Second-order perturbation theory made rigorous: a lower bound on the ²D° energy of V¹⁸⁺

In V¹⁸⁺, N = 5 electrons move around a fixed nucleus of charge Z = 23. In atomic units their nonrelativistic Hamiltonian is H = Σ h_i + Σ 1/r_ij, with h = −½∇² − Z/r and the second sum over the 10 pairs. We bound E, the lowest energy with total spin S = 1/2, orbital angular momentum L = 2 and odd parity, in the continuum and not just in a basis set. H conserves those and the z components of S and L, so we fix them all. States and levels of H always mean those of this sector. Working is shown rounded, but the final bounds have been verified in interval arithmetic from the exact integrals. Bounds on E are rounded outwards, and the windows between them come from the printed numbers. Some other working uses unrounded values, so its last digits may not match, and a number printed as zero may only be small.

Shells and pairs
The levels of h are −Z²/2n², which is −264.5 for the K shell (1s) and −66.125 for the L shell (2s and 2p). Call everything orthogonal to them external, or X. There h ≥ −Z²/18 = −29.4. The lowest occupation of the shells is K²L³, with a one-electron energy of −(11/8)Z² = −727.375. Its only ²D° term comes from the configuration 1s² 2p³. Call it Φ. Here are the hydrogenic pair states ψ, with the mean number of pairs that Φ has in each. The last column is the squared norm of the part of ψ/r₁₂ in which both electrons are external.
pair | number | ⟨r₁₂⟩ | ⟨1/r₁₂⟩ | both external
1s² ¹S | 1 | 0.09511 | 14.38 | 101
1s2s ¹S | 0 | 0.2683 | 5.332 | –
1s2s ³S | 0 | 0.2722 | 4.322 | –
1s2p ¹P° | 3/2 | 0.2221 | 5.977 | 9.99
1s2p ³P° | 9/2 | 0.2340 | 5.192 | 2.32
2s² ¹S | 0 | 0.3680 | 3.459 | –
2s2p ¹P° | 0 | 0.2925 | 4.402 | –
2s2p ³P° | 0 | 0.3872 | 3.055 | –
2p² ¹S | 0 | 0.2970 | 4.986 | –
2p² ³P | 3/2 | 0.3139 | 3.773 | 1.91
2p² ¹D | 3/2 | 0.3071 | 4.259 | 6.79
The pairs 2s² ¹S and 2p² ¹S have the same symmetry. The element between them is 0.08207 for r₁₂.

The upper bound
Summed over the pairs, the repulsion is 14.38 + (3/2)·5.977 + (9/2)·5.192 + (3/2)·3.773 + (3/2)·4.259 = 58.8, so the hydrogenic state has the energy −668.6. With Z − q in place of Z in its orbitals, it has −(11/8)(Z² − q²) + 2.554(Z − q). That is least at q = 0.929, and gives E ≤ −669.8. Hydrogenic orbitals with the separate charges 22.6 for 1s and 20.6 for 2p give E ≤ −670.8.

Floors under the other states
Bazley's inequality says that 1/r₁₂ ≥ Π(Π r₁₂ Π)⁻¹Π for any projector Π on pair states. For each pair we may choose Π according to where the other electrons are, since that commutes with everything that acts on the pair. Take Π to project on the KK, KL or LL pair states, whichever makes the number of K electrons 2. The resulting Hamiltonian conserves the occupation of the shells. With two K electrons, each pair within the K and L shells keeps a repulsion of 1/⟨r₁₂⟩. The exception is 2s² ¹S with 2p² ¹S, whose 2 × 2 matrix has to be inverted. That gives them 2.896 and 3.588, with −0.8000 between them. All other pairs keep nothing.

In K²L²X, the K and L electrons must have spin 0 or 1. Of such terms, 1s² 2s² with 1s² 2p² ¹S keeps the least repulsion, 10.51 + 3.727 + 3·3.673 + 2.896 = 28.2 in 1s² 2s², likewise 31.4 in 1s² 2p², and −0.8 between them. The lower eigenvalue of that matrix is 28.0. In the same way, each other occupation that occurs in the sector has a floor under its energy.
occupation | one-electron energy ≥ | lowest term | repulsion kept | floor
K²L²X | −690.6 | 1s² 2s² with 1s² 2p² ¹S | 28.0 | −662.7
K²LX² | −653.9 | 1s² 2s ²S | 17.9 | −636.0
KL⁴ | −529.0 | – | 0 | −529.0
KL³X | −492.3 | – | 0 | −492.3
KL²X² | −455.5 | – | 0 | −455.5
L⁵ | −330.6 | – | 0 | −330.6
L⁴X | −293.9 | – | 0 | −293.9
L³X² | −257.2 | – | 0 | −257.2
Of the remaining occupations that symmetry doesn't rule out, K²X³ has the lowest floor, −606.7.
Φ itself keeps a repulsion of 46.2, for an energy of −681.2. So far, then, E ≥ −681.3.

Treating Φ exactly
We needn't give up any repulsion in Φ. Let μ = ⟨Φ|H|Φ⟩ = −668.6, and let R = (H − μ)Φ be the residual. Divide the states orthogonal to Φ into parts, such that H is at least the operator that equals μ + g_c on part c, and let w_c be the squared norm of R in that part. For a state aΦ + Σ χ_c, completing the square in each χ_c gives
⟨H − μ + x⟩ ≥ x|a|² + Σ [2 Re(a⟨χ_c|R⟩) + (x + g_c)|χ_c|²] ≥ [x − Σ w_c/(x + g_c)]|a|².
So E ≥ μ − x whenever every x + g_c is positive and x ≥ Σ w_c/(x + g_c). This is the Feshbach–Schur, or Löwdin, bound. Each gap g_c is a floor less μ.

Since Φ is an eigenstate of Σ h_i, R is just the part of (Σ 1/r_ij)Φ that is orthogonal to Φ. Its weight in KL²X² is (3/2)·9.99 + (9/2)·2.32 = 25.4. Its weight in K²L²X can be estimated from the spherical mean Y(r) of the potential that an outer electron feels from the others. The external part of Y times its orbital has a squared norm of ⟨Y²⟩ less the part within K and L, which is 432.1 − 381.2 = 50.9 for 2p. That adds up to 153 over the outer electrons, and with exchange and the other moves it is 127. Its whole squared norm is the variance σ² = 336, and the lowest gap is g = 6.0. Temple's inequality would give x = σ²/g = 56.5. Our inequality with a single part needs x(x + 6.0) = 336, or x = 15.6. But not all of R lies at the lowest floor. With one part for each occupation, x = 9.3:
part | weight w | gap g | w/(x + g)
K²L²X | 127 | 6.0 | 8.3
K²LX² | 13.1 | 32.6 | 0.3
KL⁴ | 19.2 | 139.6 | 0.1
KL³X | 45.4 | 176.4 | 0.2
KL²X² | 25.4 | 213.1 | 0.1
L⁵ | 0.255 | 338.0 | 0.0
L⁴X | 4.59 | 374.7 | 0.0
L³X² | 101 | 411.5 | 0.2

Step 1
We can divide a part further by the hydrogenic shell n of its external electrons, counting the continuum as n = ∞. Beyond shell n, each has h ≥ −Z²/2(n + 1)². At each step we try separating the next shell wherever we can, as far as n = 4 for one external electron and n = 3 for two.

Fixing the angular momentum l of a lone external electron fixes the parity of the others and limits their L, which can rule out their lowest term. In each part of K²L²X that isn't yet divided by l, we try separating the l with the most weight among those that would raise the floor.

The Hamiltonian H′ behind the floors discards D = H − H′ ≥ 0, whose mean in Φ is Δ = 58.8 − 46.2 = 12.6. With P = |Φ⟩⟨Φ|, our bound amounts to dropping (1 − P)D(1 − P). If we drop (1 − τP)D(1 − τP) instead, R is multiplied by τ, and Φ loses (1 − τ)²Δ. Writing s = Σ w_c/(x + g_c), the condition becomes x ≥ (1 − τ)²Δ + τ²s, which at the best τ is x ≥ sΔ/(s + Δ).

Of the seven divisions that we try, we list the best two.
try | x falls by
separate n = 3 in K²L²X | 1.9
separate l = 1 in K²L²X | 1.0
use the discarded repulsion | 3.3
So we use the discarded repulsion. Then x = 6.1, with s = 11.7.

Step 2
Of the seven divisions that we try, we list the best three.
try | x falls by
separate n = 3 in K²L²X | 1.0
separate l = 1 in K²L²X | 0.5
separate n = 3 in K²LX² | 0.0
So we separate n = 3 in K²L²X. Then x = 5.1, with:
part | weight w | gap g | w/(x + g)
K²L²X with n = 3 for X | 41.5 | 6.0 | 3.8
K²L²X with n ≥ 4 for X | 85.4 | 18.8 | 3.6

Step 3
The floors don't need any repulsion in Φ. So where Π would put a pair's electron back in the L shell to make K²L³, we can instead project on pairs with that electron in shell n = 3. The largest eigenvalue of r₁₂ is under 13.62/Z with a K partner and 16.81/Z with an L partner, so that shell's floor in K²L²X rises by 23(2/13.62 + 2/16.81) = 6.1. But Φ then keeps only its KK repulsion, so Δ grows to 48.2.

Of the eight divisions that we try, we list the best three.
try | x falls by
separate l = 1 in K²L²X with n = 3 for X | 0.3
separate n = 4 in K²L²X | 0.2
separate l = 1 in K²L²X with n ≥ 4 for X | 0.1
let the n = 3 electron of K²L²X feel the repulsion | −0.9
So we separate l = 1 in K²L²X with n = 3 for X, for which the lowest term is 1s² 2p² ³P. Then x = 4.8, with:
part | weight w | gap g | w/(x + g)
K²L²X with l = 1 and n = 3 for X | 40.9 | 9.0 | 3.0
K²L²X with l ≠ 1 and n = 3 for X | 0.651 | 6.0 | 0.1

Step 4
Of the seven divisions that we try, we list the best three.
try | x falls by
separate n = 4 in K²L²X | 0.2
separate l = 1 in K²L²X with n ≥ 4 for X | 0.1
separate n = 3 in K²LX² | 0.0
let the n = 3 electron of K²L²X feel the repulsion | −1.0
So we separate n = 4 in K²L²X. Then x = 4.6, with:
part | weight w | gap g | w/(x + g)
K²L²X with n = 4 for X | 11.9 | 18.8 | 0.5
K²L²X with n ≥ 5 for X | 73.5 | 24.8 | 2.5

Step 5
Of the seven divisions that we try, we list the best three.
try | x falls by
separate l = 1 in K²L²X with n = 4 for X | 0.0
separate l = 1 in K²L²X with n ≥ 5 for X | 0.1
separate n = 3 in K²LX² | 0.0
let the n = 3 electron of K²L²X feel the repulsion | −0.8
We keep a try only if it lowers x by at least 0.2, before rounding. Here none does, so we stop.

The proof
Take x = 4.6. The lowest gap of any state is 6.0, so every x + g_c is positive, and Σ w_c/(x + g_c) = 40.872/13.610 + 0.65146/10.556 + 11.922/23.414 + 73.504/29.365 + 13.051/37.209 + 19.245/144.22 + 45.389/180.96 + 25.416/217.70 + 0.25482/342.60 + 4.5940/379.33 + 101.35/416.07 = 7.19. With Δ = 12.59, that makes sΔ/(s + Δ) = 4.57 ≤ x. So E ≥ μ − 4.6, with μ ≥ −668.7.

Result
−673.3 ≤ E ≤ −670.8. The window of 2.5 is 4.3% of the hydrogenic state's repulsion, where Bazley's inequality alone left 10.5. For comparison, we try the hydrogenic states of six other terms, each at its best q. Two come out below our window, and the higher of those is 1s² 2s 2p² ⁴P. It has a repulsion of 2.390Z, so with q = 0.869 its energy is at most −673.4. That proves that the lowest ²D° state lies at least 0.1 above the lowest ⁴P state.